Handy–Bessis bounds for the well x⁴ + 0.25x³ − x² + 10x

A particle on the whole line has H = ½p² + V, with V = x⁴ + 0.25x³ − x² + 10x and ħ = m = 1. Bound the lowest level, E₀.

Bounds, including derived ones, are rounded outwards (lower ones down, upper ones up). Widths come from the printed numbers.

The lowest state has no node, so μₜ = ∫xᵗψ dx are the moments of a positive measure. For a test function h, (H − E)h = R with
  R = −0.5h″ + (x⁴ + 0.25x³ − x² + 10x − E)h.
At E = E₀, ∫Rψ dx = 0. Taking h = xᵗ gives
  μₜ₊₄ + 0.25μₜ₊₃ − μₜ₊₂ + 10μₜ₊₁ − Eμₜ − 0.5t(t − 1)μₜ₋₂ = 0
With μ₀ = 1, in terms of E, μ₁, μ₂ and μ₃,
  μ₄ = E − 10μ₁ + μ₂ − 0.25μ₃
  μ₅ = (−4E + 40μ₁ + 16Eμ₁ − 164μ₂ + 17μ₃)/16
  μ₆ = (64 + 68E − 680μ₁ − 16Eμ₁ + 228μ₂ + 64Eμ₂ − 673μ₃)/64
  μ₇ = (−64 − 2692E + 27688μ₁ + 272Eμ₁ − 5412μ₂ − 64Eμ₂ + 1585μ₃ + 256Eμ₃)/256

Their Hankel matrix must be positive. For instance,
  μ₂μ₄ − μ₃² = Eμ₂ − 10μ₁μ₂ + μ₂² − 0.25μ₂μ₃ − μ₃² ≥ 0
Where that fails, some h has R > 0, which the integral above forbids at E₀. At E = −12,
  h = x⁴ + 6x³ + 12x² + 9x + 3
  h″ = 12x² + 36x + 24
  R = x⁸ + 6.25x⁷ + 12.5x⁶ + 16x⁵ + 65.25x⁴ + 183.75x³ + 225x² + 120x + 24
R is positive, with minimum 0.091 at x ≈ −1.57. As h > 0 too, the local energy E + R/h exceeds E, and E₀ > −12 (Barta).
At E = −9,
  h = x⁶ + 9x⁵ + 30x⁴ + 45.2x³ + 32x² + 13.7x + 3.7
  h″ = 30x⁴ + 180x³ + 360x² + 271.2x + 64
  R = x¹⁰ + 9.25x⁹ + 31.25x⁸ + 53.7x⁷ + 112.3x⁶ + 357.5x⁵ + 682.125x⁴ + 624.025x³ + 241.3x² + 24.7x + 1.3
R is positive, with minimum 0.072 at x ≈ −2.10. Here h changes sign at x ≈ −2.37 and −0.723. Kept only where h < 0, so that hR < 0, the test function is a trial state of energy below E, so E₀ < −9.
The table has the best bounds found as more moments are used, each with an exactly checked h. Diagonalization guides the search for E. The interval's width is relative to the first excitation energy, E₁ − E₀ ≈ 4.62.

moments up to | matrix size | E₀ | width | seconds
x⁴ | 3 | ≥ −13.1 | — | 0.02
x⁶ | 4 | ≥ −13.1 | — | 0.02
x⁸ | 5 | ≥ −11.6 | — | 0.02
x¹⁰ | 6 | [−11.5, −9.2] | 0.50 | 0.03
x¹² | 7 | [−11.01, −9.9] | 0.24 | 0.04
x¹⁴ | 8 | [−10.80, −10.34] | 0.10 | 0.04
x¹⁶ | 9 | [−10.76, −10.57] | 0.041 | 0.06
x²⁰ | 11 | [−10.659, −10.624] | 0.0076 | 0.07
x²⁴ | 13 | [−10.6392, −10.6331] | 0.0013 | 0.1
x²⁸ | 15 | [−10.63715, −10.6361] | 2.3×10⁻⁴ | 0.2
x³² | 17 | [−10.63695, −10.63679] | 3.5×10⁻⁵ | 0.2
x⁴⁰ | 21 | [−10.6368713, −10.6368677] | 7.8×10⁻⁷ | 0.4

Any positive factor may multiply both the measure and the test function, which changes the recursion. With moments up to x¹⁶, and factors scaled to the diagonalized state's size:

factor | E₀ | width
exp(−0.05x²) | [−10.75, −10.586] | 0.035
exp(−0.1x²) | [−10.74, −10.591] | 0.032
exp(−0.3x²) | [−10.678, −10.57] | 0.023

With the factor exp(−0.3x²),
  R = −0.5h″ + 0.6xh′ + (x⁴ + 0.25x³ − 1.18x² + 10x + 0.3 − E)h
  μₜ₊₄ + 0.25μₜ₊₃ − 1.18μₜ₊₂ + 10μₜ₊₁ + [0.3(2t + 1) − E]μₜ − 0.5t(t − 1)μₜ₋₂ = 0
At E = −11.1,
  h = x⁶ + 6x⁵ + 12x⁴ + 10x³ + 5.7x² + 2x + 0.66
  h′ = 6x⁵ + 30x⁴ + 48x³ + 30x² + 11.4x + 2
  h″ = 30x⁴ + 120x³ + 144x² + 60x + 11.4
  R = x¹⁰ + 6.25x⁹ + 12.32x⁸ + 15.92x⁷ + 69.04x⁶ + 198.025x⁵ + 245.034x⁴ + 126.805x³ + 19.0412x² + 0.6x + 1.824
R is positive, with minimum 0.063 at x ≈ −1.53. Also h > 0, so E₀ > −11.1.
At E = −10.4,
  h = x⁸ + 9x⁷ + 31x⁶ + 52x⁵ + 48x⁴ + 30x³ + 13.6x² + 6.3x + 1.72
  h′ = 8x⁷ + 63x⁶ + 186x⁵ + 260x⁴ + 192x³ + 90x² + 27.2x + 6.3
  h″ = 56x⁶ + 378x⁵ + 930x⁴ + 1040x³ + 576x² + 180x + 27.2
  R = x¹² + 9.25x¹¹ + 32.07x¹⁰ + 59.13x⁹ + 129.92x⁸ + 424.74x⁷ + 899.76x⁶ + 977.7x⁵ + 451.047x⁴ − 16.004x³ − 65.1896x² − 1.61x + 4.804
R is positive, with minimum 0.012 at x ≈ −1.17. Here h changes sign at x ≈ −2.48 and −0.505, so E₀ < −10.4.

moments up to | E₀ with this factor | width | seconds
x⁴ | ≥ −13.3 | — | 0.01
x⁶ | [−12.5, 5.3] | 3.9 | 0.02
x⁸ | [−11.9, −7.2] | 1.0 | 0.03
x¹⁰ | [−11.00, −8.8] | 0.48 | 0.03
x¹² | [−11.00, −10.43] | 0.12 | 0.03
x¹⁴ | [−10.74, −10.47] | 0.058 | 0.04
x¹⁶ | [−10.678, −10.57] | 0.023 | 0.05
x²⁰ | [−10.6407, −10.626] | 0.0032 | 0.07
x²⁴ | [−10.6380, −10.6359] | 4.5×10⁻⁴ | 0.09
x²⁸ | [−10.63707, −10.63680] | 5.8×10⁻⁵ | 0.1
x³² | [−10.636886, −10.636850] | 7.8×10⁻⁶ | 0.2
x⁴⁰ | [−10.63686958, −10.63686902] | 1.2×10⁻⁷ | 0.3

Let E* be the lowest level for V = x⁴ + 0.25x³ − 0.5x² + 10x. With test functions exp(−0.3x²) h,
  R = −0.5h″ + 0.6xh′ + (x⁴ + 0.25x³ − 0.68x² + 10x + 0.3 − E)h
  μₜ₊₄ + 0.25μₜ₊₃ − 0.68μₜ₊₂ + 10μₜ₊₁ + [0.3(2t + 1) − E]μₜ − 0.5t(t − 1)μₜ₋₂ = 0
  μ₄ = −0.3 + E − 10μ₁ + 0.68μ₂ − 0.25μ₃
  μ₅ = (30 − 100E + 640μ₁ + 400Eμ₁ − 4068μ₂ + 297μ₃)/400
  μ₆ = (31090 + 29700E − 288000μ₁ − 10000Eμ₁ + 60196μ₂ + 40000Eμ₂ − 414225μ₃)/40000
At E = −11,
  h = x⁴ + 10x³ + 30x² + 20x + 6.7
  h′ = 4x³ + 30x² + 60x + 20
  h″ = 12x² + 60x + 60
  R = x⁸ + 10.25x⁷ + 31.82x⁶ + 30.7x⁵ + 105x⁴ + 419.075x³ + 564.444x² + 275x + 45.71
R is positive, with minimum 0.21 at x ≈ −1.50. Also h > 0, so E* > −11.
At E = −5,
  h = x⁴ − 4x² + 3x + 1
  h′ = 4x³ − 8x + 3
  h″ = 12x² − 8
  R = x⁸ + 0.25x⁷ − 4.68x⁶ + 12x⁵ + 12.17x⁴ − 41.79x³ − 2.68x² + 27.7x + 9.3
R is positive, with minimum 0.29 at x ≈ −0.479. Here h changes sign at x ≈ −2.26 and −0.251, so E* < −5.
Moments up to x⁴⁰ put E* in [−9.54538218, −9.54538174], and E* − E₀ in [1.09148684, 1.09148784].